Partition function of an Ising spin glass on a 3×6 square grid

Spins σ = ±1 on sites a to r have H = −ΣJσσ′ over 27 bonds.
J = 1: bc, cd, de, dj, ef, gh, gm, hi, op
J = −1: ab, ag, bh, ci, ek, fl, hn, ij, io, jk, jp, kl, kq, lr, mn, no, pq, qr
Bound ln Z at kT = 1.

Bounds are rounded outwards (lower ones down, upper ones up), and the gaps between them come from the printed numbers.

As a trial state, keep only the tree ag, bc, cd, ci, de, dj, ef, gm, hi, hn, jk, kq, lr, mn, op, pq, qr. Correlations multiply along it, with t = tanh(1) = 0.7616, so the other bonds' J⟨σσ⟩ are: ab via gmnhic, −t⁷; bh via ci, t³; ek via dj, t³; fl via edjkqr, −t⁷; gh via mn, t³; ij via cd, t³; io via cdjkqp, −t⁷; jp via kq, t³; kl via qr, t³; no via hicdjkqp, t⁹. Gibbs–Bogoliubov adds (6t³ − 3t⁷ + t⁹)/T to 18 ln 2 + 17 ln cosh(1), so ln Z ≥ 22.141. Retuning the tree's correlations gives 23.400, with ef moving most, to 0.17.

If a random tree contains each bond with probability ρ, then H is the mean of tree models with couplings J/ρ, and convexity bounds ln Z from above. With the two trees
ab, bc, cd, ci, ek, fl, gh, gm, hi, jk, kl, kq, mn, no, op, pq, qr
ag, bh, ci, de, dj, ef, gh, gm, hi, hn, ij, io, jk, jp, kq, lr, qr
equally likely, ln Z ≤ 18 ln 2 + 10 ln cosh(2) + 7 ln cosh(1) ≤ 28.764. Over all 380,160 spanning trees, ρ is the effective resistance: it runs from about 0.55 on ci to about 0.70 on ab. The unrounded values give 28.423.

Any n sites can hold Σρ ≤ n − 1, and within that limit the best ρ evens out |J|/ρ. The densest part is the whole graph, with Σ|J| = 27 for 17 tree bonds. So ln Z ≤ 18 ln 2 + 17 ln cosh(27/17) ≤ 28.389, whatever the signs.

Splitting Z by the relative signs of some spins merges them into one, which feels the sum of their fields. Each line bounds one branch's ln Z with its own best ρ, after any constant ΣJσσ′/T among the merged spins.
i = p: field −c + h − 2j − q; 17 ln 2 + ln cosh(2) + 8 ln cosh(13/8) + 6 ln cosh(3/2) + ln cosh(1) ≤ 26.435
i = −p: field −c + h − 2o + q; 17 ln 2 + ln cosh(2) + 7 ln cosh(11/7) + 8 ln cosh(3/2) ≤ 26.396
i = p = n: field −c − 2j − m − o − q; 16 ln 2 + ln cosh(2) + 8 ln cosh(13/8) + 5 ln cosh(7/5) + ln cosh(1) ≤ 24.438
i = p = −n: field −c + 2h − 2j + m + o − q; 16 ln 2 + 2 ln cosh(2) + 12 ln cosh(5/3) + ln cosh(1) ≤ 26.278
i = −p = n: field −c − m − 3o + q; 16 ln 2 + ln cosh(3) + 9 ln cosh(13/9) + 5 ln cosh(7/5) ≤ 24.479
i = −p = −n: field −c + 2h + m − o + q; 16 ln 2 + ln cosh(2) + 5 ln cosh(8/5) + 8 ln cosh(3/2) + ln cosh(1) ≤ 24.427
The table sums Z over these branches and those of further splits, giving each its own retuned tree for the lower bound. The spins are picked greedily for the upper bound, in an untimed search. Gaps are relative to ln Z − 18 ln 2, which by enumeration is 11.486.
spins merged | ln Z ≥ | ln Z ≤ | gap | time
ip | 23.453 | 27.109 | 32% | 0.2 s
ipn | 23.540 | 26.671 | 27% | 0.3 s
ipnk | 23.587 | 26.618 | 26% | 0.6 s
ipnkf | 23.753 | 25.399 | 14% | 0.9 s
ipnkfd | 23.775 | 25.197 | 12% | 1 s
ipnkfdg | 23.885 | 25.169 | 11% | 3 s
ipnkfdgb | 23.960 | 23.976 | 0.14% | 2 s

Of ten rings of 4 bonds, abhg, eflk, hion and ijpo are frustrated. Enumeration gives the levels −21 (×8), −19 (×40), −17 (×188), −15 (×660), … and ln Z = 23.963. Bethe's choice ρ = 1 gives 24.189, which the bounds already show to be too high. At other temperatures, without branching, ln Z is bounded as follows.
T | tree ≥ | exact | reweighted ≤
4 | 13.02 | 13.32 | 13.79
2 | 14.99 | 15.77 | 17.36
1/2 | 44.10 | 44.17 | 54.73
1/4 | 86.07 | 86.08 | 108.70